Squares of differential operators for a quartic dispersion

(a) On the line, with p = −i d/dx, let H = p⁴ + 2px²p + p² + 4x⁴. Enclose E₀, the infimum of ⟨H⟩.
(b) As in (a), with H = p⁴ + 2px²p + 4p² + 4x⁴.
(c) As in (a), with H = p⁴ + 2px²p + 6p² + 4x⁴.

Bounds are rounded outwards (lower ones down, upper ones up). Gaps and percentages come from the rounded numbers as printed.

(a) H is real, so take ψ real. Products are reduced by parts: ∫fψψ′ = −½∫f′ψ², ∫fψ′ψ″ = −½∫f′ψ′² and ∫fψψ″ = ∫(½f″ψ² − fψ′²).

The squares
  ‖ψ″ − x²ψ + ψ‖² = ⟨p⁴ + 2px²p − 2p² + x⁴ − 2x² − 1⟩
  3‖x²ψ − (4/9)ψ‖² = ⟨3x⁴ − (8/3)x² + 16/27⟩
  3‖ψ′ + (11/9)xψ‖² = ⟨3p² + (121/27)x² − 11/3⟩
  (5/27)‖xψ‖² = ⟨(5/27)x²⟩
add up to ⟨H − 110/27⟩, so E₀ ≥ 110/27 > 4.074.

Mixing xψ′ into the squares does better:
  ‖ψ″ + 2x²ψ + (39/16)xψ′ + (9/8)ψ‖² = ⟨p⁴ + (497/256)px²p − (75/16)p² + 4x⁴ − (81/8)x² + 323/128⟩
  (15/256)‖xψ′ + (6/5)ψ‖² = ⟨(15/256)px²p + 9/640⟩
  (91/16)‖ψ′ + (121/91)xψ‖² = ⟨(91/16)p² + (14641/1456)x² − 121/16⟩
  (101/1456)‖xψ‖² = ⟨(101/1456)x²⟩
These add up to ⟨H − 201/40⟩, so E₀ ≥ 201/40 = 5.025.

The state e^(−2x²/3) has ⟨p⁴⟩ = 4/3, ⟨px²p⟩ = 3/4, ⟨p²⟩ = 2/3 and ⟨x⁴⟩ = 27/64, so E₀ ≤ 4/3 + 3/2 + 2/3 + 27/16 = 83/16 < 5.188.

So 5.025 ≤ E₀ ≤ 5.188, a gap of 3.9% of the height above the least value of H's Weyl symbol (4.15). Numerically (uncertified) E₀ ≈ 5.1450. On the same scale the lower bounds 4.074 and 5.025 miss it by 26% and 2.9%, and the upper by 1.0%.

(b) The squares
  ‖ψ″ − x²ψ + ψ‖² = ⟨p⁴ + 2px²p − 2p² + x⁴ − 2x² − 1⟩
  3‖x²ψ − (2/3)ψ‖² = ⟨3x⁴ − 4x² + 4/3⟩
  6‖ψ′ + xψ‖² = ⟨6p² + 6x² − 6⟩
add up to ⟨H − 17/3⟩, so E₀ ≥ 17/3 > 5.666.

Mixing xψ′ into the squares does better:
  ‖ψ″ + 2x²ψ + (39/16)xψ′ + (15/16)ψ‖² = ⟨p⁴ + (497/256)px²p − (69/16)p² + 4x⁴ − (87/8)x² + 83/32⟩
  (15/256)‖xψ′ + (7/15)ψ‖² = ⟨(15/256)px²p − 7/480⟩
  (133/16)‖ψ′ + (8/7)xψ‖² = ⟨(133/16)p² + (76/7)x² − 19/2⟩
  (1/56)‖xψ‖² = ⟨(1/56)x²⟩
These add up to ⟨H − 1661/240⟩, so E₀ ≥ 1661/240 > 6.920.

The state e^(−5x²/8) has ⟨p⁴⟩ = 75/64, ⟨px²p⟩ = 3/4, ⟨p²⟩ = 5/8 and ⟨x⁴⟩ = 12/25, so E₀ ≤ 75/64 + 3/2 + 5/2 + 48/25 = 11347/1600 < 7.092.

So 6.920 ≤ E₀ ≤ 7.092, a gap of 2.9% of the height above the least value of H's Weyl symbol (6.01). Numerically (uncertified) E₀ ≈ 7.0095. On the same scale the lower bounds 5.666 and 6.920 miss it by 22% and 1.5%, and the upper by 1.4%.

(c) The squares
  ‖ψ″ − x²ψ + ψ‖² = ⟨p⁴ + 2px²p − 2p² + x⁴ − 2x² − 1⟩
  3‖x²ψ − (7/12)ψ‖² = ⟨3x⁴ − (7/2)x² + 49/48⟩
  8‖ψ′ + (13/16)xψ‖² = ⟨8p² + (169/32)x² − 13/2⟩
  (7/32)‖xψ‖² = ⟨(7/32)x²⟩
add up to ⟨H − 311/48⟩, so E₀ ≥ 311/48 > 6.479.

Mixing xψ′ into the squares does better:
  ‖ψ″ + 2x²ψ + (39/16)xψ′ + (13/16)ψ‖² = ⟨p⁴ + (497/256)px²p − (65/16)p² + 4x⁴ − (91/8)x² + 343/128⟩
  (15/256)‖xψ′ + (1/3)ψ‖² = ⟨(15/256)px²p − 5/384⟩
  (161/16)‖ψ′ + (171/161)xψ‖² = ⟨(161/16)p² + (29241/2576)x² − 171/16⟩
  (61/2576)‖xψ‖² = ⟨(61/2576)x²⟩
These add up to ⟨H − 385/48⟩, so E₀ ≥ 385/48 > 8.020.

The state e^(−x²/2) has ⟨p⁴⟩ = 3/4, ⟨px²p⟩ = 3/4, ⟨p²⟩ = 1/2 and ⟨x⁴⟩ = 3/4, so E₀ ≤ 3/4 + 3/2 + 3 + 3 = 33/4 = 8.25.

So 8.020 ≤ E₀ ≤ 8.250, a gap of 3.2% of the height above the least value of H's Weyl symbol (7.13). Numerically (uncertified) E₀ ≈ 8.1296. On the same scale the lower bounds 6.479 and 8.020 miss it by 23% and 1.5%, and the upper by 1.7%.